Bounds from concavity in the site-dependent Hubbard model on a two-dimensional net with triangles, 12-rings and six sites per cell at n = 1

Spin-½ electrons move on an infinite two-dimensional lattice with sites A, B, C, D, E and F in each cell. Each cell's bonds, with the far end's cell offset in brackets, are of four types:
  α: A–C
  β: A–E, A–F, C–E, C–F
  γ: B–D, B–D(1,1)
  δ: B–F(0,1), E–D(1,1)
Each site has three bonds.

  H = −Σ_bonds t T_ij + Σ_sites U d_i,

with T_ij = Σ_σ (c†_iσ c_jσ + h.c.), n_i = n_i↑ + n_i↓ and d_i = n_i↑ n_i↓. Here t = 1; U = 0 on A and C; U = 12 on B, D, E and F. There is n = 1 electron per site, and e is the ground-state energy per site. Let x = 12 be the value of U where it is not zero. What do energy bounds at other values of x prove about w = ⟨∂H/∂x⟩ per site, in any ground state at x = 12?

Bounds on e and w are rounded outwards (lower ones down, upper ones up). Gaps come from the printed numbers.

Here w = (1/3)⟨d_i on B and D⟩ + (1/3)⟨d_i on E and F⟩, averaged over equivalent terms. The ground state at x = 12 is a trial state at any other x, so e(x) ≤ e(12) + (x − 12)w. A lower bound at a larger x therefore limits w from below, and one at a smaller x from above.

Lower bounds come from Anderson's argument. In a symmetry-averaged state equivalent terms have equal means, so one cell of H − μ Σ n_i has the same mean as any cluster operator h with the same total coefficient for each type of term. That mean is at least the lowest level of h over all particle numbers, or the sum of these if several clusters share h. The equivalent sites are A ~ C, B ~ D and E ~ F. The coefficients are optimized on the sites A00 C00 E00 D11 (I) and B00 D00 F01 D11 (II), and then on B00 D00 A01 C01 E01 F01 D11 D12, there with T_ij and S_i·S_j allowed on further pairs (S_i the spin at i), in 7 s a point. Sites are named by position, so B10 is site B of cell (1,0). Upper bounds are from mean-field states or strips in matrix-product states of bond dimension up to 64. The gap between the two is given relative to the energy that the upper bound gains over uncorrelated sites, filled at random so as to minimize just the on-site terms. These have energy 0.

At x = 12, with sites numbered from 1 as listed, the coefficients on four sites, at μ = 1, round to
  h on I = −T_12 − 4(T_13 + T_23)/2 − 1.41 T_34 + 0.55 d_4 + 23.13 d_3 − 2(n_1 + n_2)/2 + 0.4 n_4 − 2.02 n_3.
  h on II = −2(T_12 + T_14)/2 − 0.59 T_13 + 13.77 d_1 + 9.68(d_2 + d_4)/2 + 0.87 d_3 − 1.44 n_1 − 0.96(n_2 + n_4)/2 + 0.02 n_3.
With 0, 1, 2, … electrons the lowest levels are about 0.00, −5.03, −8.547, −8.547, −8.547, −8.547, −8.15, −5.11, 16.44 on I; 0.00, −2.54, −3.498, −3.498, −3.27, −2.25, 1.86, 6.96, 19.56 on II. The proved minima give e ≥ [−8.5473 − 3.4977 + 1 × 6]/6 ≥ −1.008.

At x = 24, the coefficients on four sites, at μ = 1, round to
  h on I = −T_12 − 4(T_13 + T_23)/2 − 1.35 T_34 + 3.72 d_4 + 45.04 d_3 − 2(n_1 + n_2)/2 + 0.32 n_4 − 2.02 n_3.
  h on II = −2(T_12 + T_14)/2 − 0.65 T_13 + 25.27 d_1 + 19.01(d_2 + d_4)/2 + 2.96 d_3 − 1.32 n_1 − (n_2 + n_4)/2 + 0.02 n_3.
The levels are about 0.00, −5.02, −8.376, −8.376, −8.376, −8.374, −6.76, −1.88, 41.36 on I; 0.00, −2.49, −3.302, −3.301, −2.82, 0.25, 9.08, 18.54, 42.64 on II. The proved minima give e ≥ [−8.3756 − 3.3019 + 1 × 6]/6 ≥ −0.947. A separate certificate, not shown, has less rounded coefficients, and its own minima over all particle numbers give −0.946.

The table's other lower bounds, including all those on 8 sites, come from separate certificates that are not shown. Unless stated otherwise, what follows uses the better lower bound in each row.
x | lower bound, 4 sites | lower bound, 8 sites | upper bound | gap
0 | −1.716 | −1.544 | – | –
3 | −1.251 | −1.090 | – | –
6 | −1.108 | −0.948 | −0.825 | 15%
9 | −1.045 | −0.884 | – | –
12 | −1.008 | −0.849 | −0.741 | 15%
18 | −0.968 | −0.812 | – | –
24 | −0.946 | −0.792 | −0.701 | 13%
36 | −0.923 | −0.772 | – | –
48 | −0.911 | −0.761 | – | –

The chords from x = 12 are:
  to 0: w ≤ (−0.741 + 1.544)/12 ≤ 0.067
  to 3: w ≤ (−0.741 + 1.090)/9 ≤ 0.039
  to 6: w ≤ (−0.741 + 0.948)/6 ≤ 0.035
  to 9: w ≤ (−0.741 + 0.884)/3 ≤ 0.048
  to 18: w ≥ (−0.812 + 0.741)/6 ≥ −0.012
  to 24: w ≥ (−0.792 + 0.741)/12 ≥ −0.005
  to 36: w ≥ (−0.772 + 0.741)/24 ≥ −0.002
  to 48: w ≥ (−0.761 + 0.741)/36 ≥ −0.001
So −0.001 ≤ w ≤ 0.035, from x = 48 and 6. The trial state has 0.006 (uncertified). With four sites the range is −0.005 to 0.057. The short chord to 18 is not the best, and over so small a step the gap 0.108 amounts to 0.018 in w. The lower limit adds nothing to the obvious w ≥ 0.

At x = 6 the best chords go to 24 and 3: w ≥ (−0.792 + 0.825)/18 ≥ 0.001 and w ≤ (−0.825 + 1.090)/3 ≤ 0.089, against 0.025 in the trial state.
At x = 24 the best chords go to 48 and 9: w ≥ (−0.761 + 0.701)/24 ≥ −0.003 and w ≤ (−0.701 + 0.884)/15 ≤ 0.013, against 0.002 in the trial state.
These two ranges overlap, so they do not prove that w changes at all. Concavity also fills in the table: e(15) is at least the average of −0.849 and −0.812, so at least −0.831, and at most −0.741 + 3 × (0.035) ≤ −0.636.